Ranking eight arrangements of He₂H₃⁵⁺ at R = 1.5 bohr

Two electrons (three for doublets and quartets) move in the continuum around fixed charges Z = 2, 2, 1, 1 and 1. In atomic units Ĥ is the sum of h = −∇²/2 − ΣZ/r for each electron and the Coulomb energies among the electrons and among the centres. With R = 1.5, the shapes are:
(a) He(1), H(2), He(2) and H(3) go round a square, at a distance R from H(1) at its centre (D2h, in the xy plane, with H(1) at (0, 0, 0), He(1) at (1.50, 0, 0) and H(2) at (0, 1.50, 0))
(b) He(1), He(2), H(2) and H(3) go round a square, at a distance R from H(1) at its centre (C2v, in the yz plane)
(c) He(2), H(1), H(2) and H(3) go round a square, at a distance R from He(1) at its centre (C2v, in the yz plane)
(d) H(1) is the apex of a square pyramid with every edge R, and He(1), H(2), He(2) and H(3) go round its base (C2v, with He(1) at (1.06, 0, −0.15))
(e) He(1), H(1), He(2), H(2) and H(3) go round a regular pentagon of side R (C2v, in the yz plane)
(f) He(1), He(2), H(1), H(2) and H(3) go round a regular pentagon of side R (C2v, in the yz plane)
(g) He(1), He(2), H(2) and H(3) form a regular tetrahedron, at a distance R from H(1) at its centre (C2v, with He(1) at (1.22, 0, 0.62))
(h) He(2), H(1), H(2) and H(3) form a regular tetrahedron, at a distance R from He(1) at its centre (C3v)
How are their lowest singlets, triplets, doublets and quartets ordered?

Bounds are rounded outwards (lower ones down, upper ones up). Widths come from the printed bounds.

Each shape's own Coulomb energy, and certified bounds on its lowest one-electron levels, are:

shape | centres' energy | lower bounds on the levels of h
(a) | 2·1/1.5 + 2·2/1.5 + 4·2/2.121 + 1/3 + 4/3 ≈ 9.438 | 1ag −4.635, 1b₃u −4.281, 2ag −3.448
(b) | 2·1/1.5 + 2·2/1.5 + 1/2.1213 + 2·2/2.1213 + 4/2.1213 + 2·2/3 ≈ 9.576 | 1a₁ −4.790, 1b₂ −4.259, 2a₁ −3.650
(c) | 3·2/1.5 + 4/1.5 + 2·1/2.1213 + 2·2/2.1213 + 1/3 + 2/3 ≈ 10.495 | 1a₁ −5.421, 2a₁ −4.367, 1b₂ −3.497
(d) | 2·1/1.5 + 6·2/1.5 + 1/2.1213 + 4/2.1213 ≈ 11.690 | 1a₁ −5.420, 1b₁ −4.743, 1b₂ −3.718
(e) | 1/1.5 + 4·2/1.5 + 2·1/2.427 + 2·2/2.427 + 4/2.427 ≈ 10.120 | 1a₁ −4.855, 1b₂ −4.480, 2a₁ −3.548
(f) | 2·1/1.5 + 2·2/1.5 + 4/1.5 + 1/2.427 + 4·2/2.427 ≈ 10.375 | 1a₁ −5.192, 1b₂ −4.352, 2a₁ −3.721
(g) | 2·1/1.5 + 2·2/1.5 + 1/2.4495 + 4·2/2.4495 + 4/2.4495 ≈ 9.307 | 1a₁ −4.668, 1b₁ −4.218, 2a₁ −3.558
(h) | 3·2/1.5 + 4/1.5 + 3·1/2.4495 + 3·2/2.4495 ≈ 10.341 | 1a₁ −5.401, 2a₁ −4.322, 1e −3.328

The electrons' repulsion is positive, so filling those levels gives a lower bound, called bare. Bazley's bound restores part of the repulsion, by the Cauchy–Schwarz inequality 1/r₁₂ ≥ (Q r₁₂ Q)⁻¹ on a set Q of orbital pairs. Correlated Gaussians give the upper bound. If that lies below Bazley's bound ρ on the next level of the same symmetry (or a later one, if several are treated together), their residual, weighted by the inverse kinetic energy, gives a third lower bound (Temple and Lehmann). The lowest singlet has no node and so is totally symmetric, while for other spins the lower bounds are taken over every symmetry and Gaussians are tried in the likeliest. The leading configurations' weights are uncertified. Energies below include the centres' own, unrounded. Each enclosure's width is divided by the difference between the table's highest and lowest upper bounds, and braces group chains of overlapping enclosures.

singlet | lowest found | bare | Bazley | best enclosure | width
(a) | ¹Ag (1ag)² 86% | 0.167 | 0.805 | [0.8425331, 0.8425782] | 0.0041%
(b) | ¹A₁ (1a₁)² 93% | −0.005 | 0.734 | [0.766225, 0.766328] | 0.0095%
(c) | ¹A₁ (1a₁)² 93% | −0.347 | 0.637 | [0.703679, 0.703838] | 0.015%
(d) | ¹A₁ (1a₁)² 95% | 0.850 | 1.659 | [1.6851892, 1.6852300] | 0.0037%
(e) | ¹A₁ (1a₁)² 87% | 0.410 | 1.081 | [1.101759, 1.101887] | 0.012%
(f) | ¹A₁ (1a₁)² 95% | −0.010 | 0.875 | [0.9171556, 0.9172154] | 0.0055%
(g) | ¹A₁ (1a₁)² 91% | −0.029 | 0.668 | [0.692140, 0.692605] | 0.043%
(h) | ¹A₁ (1a₁)² 93% | −0.462 | 0.525 | [0.59536, 0.59549] | 0.012%

So (h) < (g) < (c) < (b) < (a) < (f) < (e) < (d), with (h) the lowest of these by at least 0.096650. Of 28 comparisons with the upper bounds, the bare bounds settle 5, Bazley's 27 and the best 28. Without the centres' energy the order is (d) < (c) < (h) < (f) < (e) < (b) < (g) < (a).

triplet | lowest found | bare | Bazley | best enclosure | width
(a) | ³B₃u 1ag 1b₃u 98% | 0.521 | 0.953 | [0.9804173, 0.9804321] | 0.0013%
(b) | ³B₂ 1a₁ 1b₂ 99% | 0.526 | 1.044 | [1.0603986, 1.0604410] | 0.0036%
(c) | ³A₁ 1a₁ 2a₁ 99% | 0.707 | 1.328 | [1.3508380, 1.3509272] | 0.0076%
(d) | ³B₁ 1a₁ 1b₁ over 99% | 1.527 | 2.087 | [2.0957936, 2.0958092] | 0.0013%
(e) | ³B₂ 1a₁ 1b₂ over 99% | 0.785 | 1.256 | [1.2651937, 1.2652287] | 0.0030%
(f) | ³B₂ 1a₁ 1b₂ 99% | 0.830 | 1.442 | [1.4552032, 1.4552441] | 0.0035%
(g) | ³B₁ 1a₁ 1b₁ 99% | 0.421 | 0.904 | [0.914952, 0.915115] | 0.014%
(h) | ³A₁ 1a₁ 2a₁ over 99% | 0.617 | 1.232 | [1.255044, 1.255310] | 0.023%

So (g) < (a) < (b) < (h) < (e) < (c) < (f) < (d), with (g) the lowest of these by at least 0.0653023. Of 28 comparisons with the upper bounds, the bare bounds settle 7, Bazley's 28 and the best 28. Without the centres' energy the order is (d) < (c) < (h) < (f) < (e) < (b) < (a) < (g).

doublet | lowest found | bare | Bazley | best enclosure | width
(a) | ²B₃u | −4.114 | −2.304 | [−2.2300, −2.2125] | 2.6%
(b) | ²B₂ | −4.264 | −2.243 | [−2.2096, −2.1640] | 6.9%
(c) | ²A₁ | −4.714 | −2.336 | [−2.2834, −2.2185] | 9.8%
(d) | ²B₁ | −3.893 | −1.704 | [−1.6430, −1.6317] | 1.7%
(e) | ²B₂ | −4.070 | −2.126 | [−2.0516, −2.0400] | 1.7%
(g) | ²B₁ | −4.247 | −2.325 | [−2.2806, −2.2564] | 3.6%
(h) | ²A₁ | −4.784 | −2.431 | [−2.3285, −2.2958] | 4.9%

No doublet was sought for (f). For the others (h) < {(c), (g), (a)} < (b) < (e) < (d), with (h) the lowest of these by at least 0.0124. Within braces, (g) lies below (a). Of 21 comparisons with the upper bounds, the bare bounds settle 0, Bazley's 13 and the best 19. Without the centres' energy the order is (d) < (c) < (h) < (e) < (b) < (a) < (g).

quartet | lowest found | bare | Bazley | best enclosure | width
(a) | ⁴B₃u | −2.927 | −1.443 | [−1.3849, −1.3735] | 0.95%
(b) | ⁴B₂ | −3.124 | −1.578 | [−1.5695, −1.5483] | 1.8%
(c) | ⁴B₂ | −2.790 | −1.038 | [−1.0247, −0.9938] | 2.6%
(d) | ⁴A₂ | −2.191 | −0.432 | [−0.41289, −0.40467] | 0.68%
(e) | ⁴B₂ | −2.763 | −1.251 | [−1.2339, −1.2181] | 1.3%
(g) | ⁴B₁ | −3.137 | −1.634 | [−1.6181, −1.6077] | 0.86%
(h) | ⁴E | −2.711 | −1.005 | [−0.9795, −0.9510] | 2.4%

No quartet was sought for (f). For the others (g) < (b) < (a) < (e) < (c) < (h) < (d), with (g) the lowest of these by at least 0.0382. Of 21 comparisons with the upper bounds, the bare bounds settle 0, Bazley's 20 and the best 21. Without the centres' energy the order is (d) < (c) < (e) < (h) < (b) < (g) < (a).